Nine neutrons in the 0i13/2 shell with a Gaussian force: bounds on the lowest I = 37/2 level

Nine neutrons occupy one j = 13/2 orbit, a finite basis of 14 states, as in the simplest model of ¹⁹¹Pb on a ¹⁸²Pb core. In MeV,
H = −2 n₀ − 0.84 n₂ − 0.44 n₄ − 0.31 n₆ − 0.25 n₈ − 0.21 n₁₀ − 0.16 n₁₂,
where n_J counts the pairs of angular momentum J = 0, 2, …, 12. The pair energies come, scaled and rounded, from an attraction ∝ exp(−r²/μ²) that is the same in all partial waves, with μ = 0.5 in units of the oscillator length. Bound E, the lowest of the two levels with total spin I = 37/2.

Bounds are rounded outwards (lower ones down, upper ones up), and the certificate's collected terms down. Gaps and percentages come from the printed numbers.

⟨H⟩ depends only on the mean n_J ≥ 0, so minimizing it under any conditions that every state obeys bounds E from below. There are 9·8/2 = 36 pairs, so E ≥ 36·(−2) = −72. Written as a sum over pairs, I² fixes X = 6 n₂ + 20 n₄ + 42 n₆ + 72 n₈ + 110 n₁₀ + 156 n₁₂ at I(I + 1) + 9·7·j(j + 1) = 1443/4 + 12285/4 = 3432. These sum rules give −31.52, at n₀ = 14 and n₁₂ = 22.

The square of the rank-k multipole operator (k = 2, …, 13) can't be negative. Recoupled into pairs, it is G_k = 9 + 2 Σ R_k(J) n_J ≥ 0, with R_k(J) = −14{13/2 13/2 J; 13/2 13/2 k} (a 6j symbol). The five holes form pairs too. In a channel of w = 2J + 1 states, reordering the operators counts h_J = n_J + w(1 − 2·9/14) ≥ 0 of them, so n₀ ≥ 2/7, n₂ ≥ 10/7, n₄ ≥ 18/7, n₆ ≥ 26/7, n₈ ≥ 34/7, n₁₀ ≥ 6 and n₁₂ ≥ 50/7. With v particles unpaired (the seniority), the quasi-spin Casimir gives n₀ = (9 − v)(7 − v)/28. Only v = 5 occurs here, so n₀ = 2/7.

Of these 20 inequalities the minimum violates twelve. Each step imposes the violated one that raises the bound most. Only the closest runners-up are named, and bounds come from the unrounded minima.
1. G₁₃ ≈ 9 − 2 n₀ − 1.3 n₂ − 0.4673 n₄ − 0.0885 n₆ − 0.008 n₈ − 0.0003 n₁₀ − 3×10⁻⁶ n₁₂ is −19.0 there. Imposing G₁₃ ≥ 0 gives E ≥ −15.64, at n₀ ≈ 4.49, n₈ ≈ 0.892 and n₁₀ ≈ 30.62. In its place, n₀ ≤ 2/7 would give −15.99, G₃ (which was −35) would give −16.59 and G₇ (which was −24) would give −20.70.
2. Imposing n₀ ≤ 2/7 gives E ≥ −11.96, at n₀ = 2/7, n₂ ≈ 6.48, n₁₀ ≈ 25.39 and n₁₂ ≈ 3.85. In its place, n₂ ≥ 10/7 would give −14.84, n₄ ≥ 18/7 would give −14.99 and G₉ (which was −13) would give −15.29.
3. G₃ = 9 − (48620 n₀ + 31603 n₂ + 2105 n₄ − 19994 n₆ − 16654 n₈ + 10725 n₁₀ + 17303 n₁₂)/24310 is −13.9 there. Imposing G₃ ≥ 0 gives E ≥ −11.71, at n₀ = 2/7, n₂ ≈ 6.03, n₈ ≈ 14.70 and n₁₂ ≈ 14.98. In its place, n₄ ≥ 18/7 would give −11.83.
4. G₅ = 9 − (184756 n₀ + 39083 n₂ − 81415 n₄ − 2886 n₆ + 64614 n₈ − 60159 n₁₀ + 73931 n₁₂)/92378 is −16.4 there. Imposing G₅ ≥ 0 gives E ≥ −10.81, at n₀ = 2/7, n₂ ≈ 3.67, n₆ ≈ 11.35, n₁₀ ≈ 6.43 and n₁₂ ≈ 14.27. In its place, n₁₀ ≥ 6 would give −11.22.
5. Imposing n₄ ≥ 18/7 gives E ≥ −10.66, at n₀ = 2/7, n₂ ≈ 2.77, n₄ = 18/7, n₆ ≈ 10.34, n₁₀ ≈ 4.26 and n₁₂ ≈ 15.77. In its place, G₈ (which was −0.96) would give −10.76.
6. G₄ = 9 + (7956 n₀ + 3519 n₂ − 2263 n₄ − 3006 n₆ + 1494 n₈ + 2349 n₁₀ − 3861 n₁₂)/3978 is −10.0 there. Imposing G₄ ≥ 0 gives E ≥ −10.62, at n₀ = 2/7, n₂ ≈ 2.96, n₄ = 18/7, n₆ ≈ 5.30, n₈ ≈ 5.13, n₁₀ ≈ 6.74 and n₁₂ ≈ 13.01. In its place, n₈ ≥ 34/7 would give −10.62.
Now all 20 hold, and G₁₃ is no longer tight. For a certificate, subtract the conditions with rounded multipliers, collect terms, and give all 36 pairs the lowest coefficient:
H ≥ H − 0.9285 (2/7 − n₀) − 0.1715 G₃ − 0.05796 G₅ − 0.06509 h₄ − 0.003803 G₄ − 0.004054 (X − 3432)
≥ 11.7160 − 0.6202 n₀ − 0.6203 n₂ − 0.6203 n₄ − 0.6203 n₆ − 0.6203 n₈ − 0.6203 n₁₀ − 0.6203 n₁₂
≥ 11.7160 − 36·0.6203 ≥ −10.62.
Leaving out one group at a time, the linear program falls to −11.62 without seniority, to −11.40 without the odd-rank G_k, to −10.74 without the hole pairs and by just 0.002 (before rounding) without the even-rank G_k.

Trial states in this sector bound E from above. One of greatest G₂, with n_J ≈ 0.29, 2.08, 2.88, 4.76, 6.09, 8.29, 11.61, gives E ≤ −10.18. The best I = 37/2 vector in 5 determinants (7 ms), with n_J ≈ 0.29, 2.15, 2.96, 4.35, 6.21, 8.62, 11.42, gives E ≤ −10.220. The best vector's excess of 0.400 MeV over −10.62 comes from the certificate's terms (multiplier times value in the unrounded state), led by 0.1715·1.27 for G₃ (54%), 0.05796·2.39 for G₅ (35%), 0.06509·0.393 for h₄ (6%) and 0.003803·2.84 for G₄ (3%). The other 2% is rounding.

For O of the form a†a†a† (T1) or a†a†a (T2), the three-body terms of O†O + OO† ≥ 0 cancel, which leaves 34 matrix conditions on the n_J, of size ≤ 7. Step 6 violates ten, above all T2 at rank 7/2. That one implies −55 n₀ + 2 n₂ + 59 n₄ + 10 n₆ − 12 n₈ + 125 n₁₀ − 94 n₁₂ ≥ 0, where step 6 has −247, and this cut alone gives −10.56. With all 34, a minimum (uncertified) has n_J ≈ 0.29, 2.34, 2.91, 4.44, 6.00, 8.28, 11.73.
conditions | E ≥ | gap | time
sum rules | −31.52 | 1158% | <1 ms
linear program | −10.62 | 22% | 2 ms
+ T1 | −10.62 | 22% | 30 ms
+ T2 | −10.317 | 5.3% | 50 ms
Gaps to the upper bound are shares of the 1.84 MeV spread of the pair energies. So −10.317 ≤ E ≤ −10.220 MeV, with the lower bound from the T2 row, whose own certificate isn't printed.

Nearby spins have these numbers of levels, two lower bounds and upper bound.
I | levels | linear program | + T1, T2 | E ≤
29/2 | 5 | −11.69 | −11.47 | −11.17
31/2 | 3 | −11.04 | −10.74 | −10.48
33/2 | 3 | −11.44 | −11.21 | −11.11
35/2 | 2 | −10.77 | −10.47 | −10.08
37/2 | 2 | −10.62 | −10.32 | −10.22
39/2 | 1 | −10.46 | −10.17 | −9.78
41/2 | 1 | −10.29 | −10.00 | −9.79
45/2 | 1 | −9.94 | −9.65 | −9.60
A further trial vector, of unrestricted spin, puts the ground state at or below −12.89. Run on all 22 possible spins, listed or not, the linear program proves that it has I = 13/2, the least bound among the rest being −12.59 at I = 3/2.